A strict-correlation bound on the ground state of four electrons hopping on 10 sites of a square lattice

A finite lattice model has four spin-½ electrons, at most two per site. The sites are A (3,0), B (1,1), C (2,1), D (3,1), E (4,1), F (0,2), G (1,2), H (2,2), J (1,3), K (2,3):

        A
    B C D E
  F G H
    J K

The Coulomb pair energy 120/r is rounded to w = 120, 85, 60, 54, 42, 40, 38, 33, 29 at squared distances r² = 1, 2, 4, 5, 8, 9, 10, 13, 17. A pair on one site has w = 180. A neutralizing background, −(2/5)Σ_j w_ij, gives the rounded site energies v = A −290, B −343, C −375, D −349, E −272, F −295, G −386, H −385, J −325, K −323. With n_i counting the particles on site i, the Hamiltonian is Ĥ = T + Σ v_i n_i + W, where W is the total repulsion and T hops with amplitude −t = −30 along the bonds AD, BC, BG, CD, CH, DE, FG, GH, GJ, HK, JK. E₀ is its lowest eigenvalue.

Bounds are rounded outwards (lower ones down, upper ones up). Gaps come from the printed numbers.

The pair energies are
    A   B   C   D   E   F   G   H   J   K
A 180  54  85 120  85  33  42  54  33  38
B     180 120  60  40  85 120  85  60  54
C         180 120  60  54  85 120  54  60
D             180 120  38  54  85  42  54
E                 180  29  38  54  33  42
F                     180 120  60  85  54
G                         180 120 120  85
H                             180  85 120
J                                 180 120
K                                     180

Upper bounds. Without hopping, the best configuration (list of occupied sites) is CEGK, with repulsion 60 + 85 + 60 + 38 + 42 + 85 = 370 and site energy −1356, so E₀ ≤ −986. A trial vector from diagonalizing 2025 states of least |S_z| gives E₀ ≤ −1172.15, with ⟨n⟩ = A 0.24, B 0.24, C 0.57, D 0.74, E 0.25, F 0.15, G 0.71, H 0.31, J 0.44, K 0.34 (rounding makes them total 3.99). Gaps are relative to the 186.15 that hopping gains.

Lower bounds. For any potential u, Ĥ = (T + Σ (v_i + u_i) n_i) + (W − Σ u_i n_i). The first part describes free fermions, and is at least the sum of its lowest filled levels, which are rounded down here. The second is classical, and is at least its minimum over the 615 configurations.
1. Take u = 0. The filled levels sum to −2·446.72 − 2·402.55 = −1698.54. The classical minimum is 281, at AEFK. So E₀ ≥ −1417.54 (gap 132%).
2. Take u = −v, which leaves bare hopping. The filled levels sum to −2·77.87 − 2·51.54 = −258.82. The classical minimum is 370 − 1356 = −986, at CEGK. So E₀ ≥ −1244.82 (gap 39%).
3. Take the mean field of the trial occupations, Σ_{j≠i} w_ij ⟨n_j⟩ + 90⟨n_i⟩, rounded and shifted: u = (20, 74, 102, 63, 0, 16, 86, 126, 45, 44). The filled levels sum to −2·358.87 − 2·332.28 = −1382.30. The classical minimum is 371 − 265 = 106, at ABHJ. So E₀ ≥ −1276.30 (gap 56%).
4. Maximize over u, which is Kohn–Sham theory with the strictly correlated functional, and round: u = (25, 57, 108, 88, 0, 35, 113, 110, 48, 35). The filled levels sum to −2·353.38 − 2·319.97 = −1346.70. The classical minimum is 395 − 281 = 114, at ACGK (tied with BDHJ, CDFJ, CDFK, CDGK, CEGK and DFHJ). So E₀ ≥ −1232.70 (gap 33%).

Before u is rounded, mixtures of the free ground states and of the classical minima share one density, A 0.17, B 0.42, C 0.58, D 0.60, E 0.23, F 0.06, G 0.52, H 0.42, J 0.46, K 0.54 (uncertified). The determinant of the filled levels is itself a trial state, with energy at most −1137.4. The gap of 60.55 has two sources: the trial vector lies 17.51 above step 4's sum of levels and 43.04 above its classical minimum. Eight of the vector's likeliest configurations are
configuration | repulsion W | Σu | W − Σu above its minimum | probability
CDGJ | 120 + 85 + 54 + 54 + 42 + 120 = 475 | 357 | 4 | 0.057
CDGK | 120 + 85 + 60 + 54 + 54 + 85 = 458 | 344 | 0 | 0.056
CEGJ | 60 + 85 + 54 + 38 + 33 + 120 = 390 | 269 | 7 | 0.023
CEGK | 60 + 85 + 60 + 38 + 42 + 85 = 370 | 256 | 0 | 0.023
CDGG | 120 + 85 + 85 + 54 + 54 + 180 = 578 | 422 | 42 | 0.022
CDGH | 120 + 85 + 120 + 54 + 85 + 120 = 584 | 419 | 51 | 0.022
ACGK | 85 + 42 + 38 + 85 + 60 + 85 = 395 | 281 | 0 | 0.021
ACGJ | 85 + 42 + 33 + 85 + 54 + 120 = 419 | 294 | 11 | 0.019

Changing the hopping, with u optimized anew and each gap relative to that hopping's gain:
t | E₀ ≥, with u = 0 | E₀ ≥, best u | E₀ ≤ | gap
2 | −1262.4 | −1001.13 | −987.33 | 1038%
8 | −1280.1 | −1049.67 | −1010.03 | 165%
20 | −1347.5 | −1149.08 | −1093.03 | 52%
30 | −1417.6 | −1232.70 | −1172.15 | 33%
80 | −1820.2 | −1654.72 | −1591.88 | 10%
200 | −2842.4 | −2684.21 | −2621.40 | 3.8%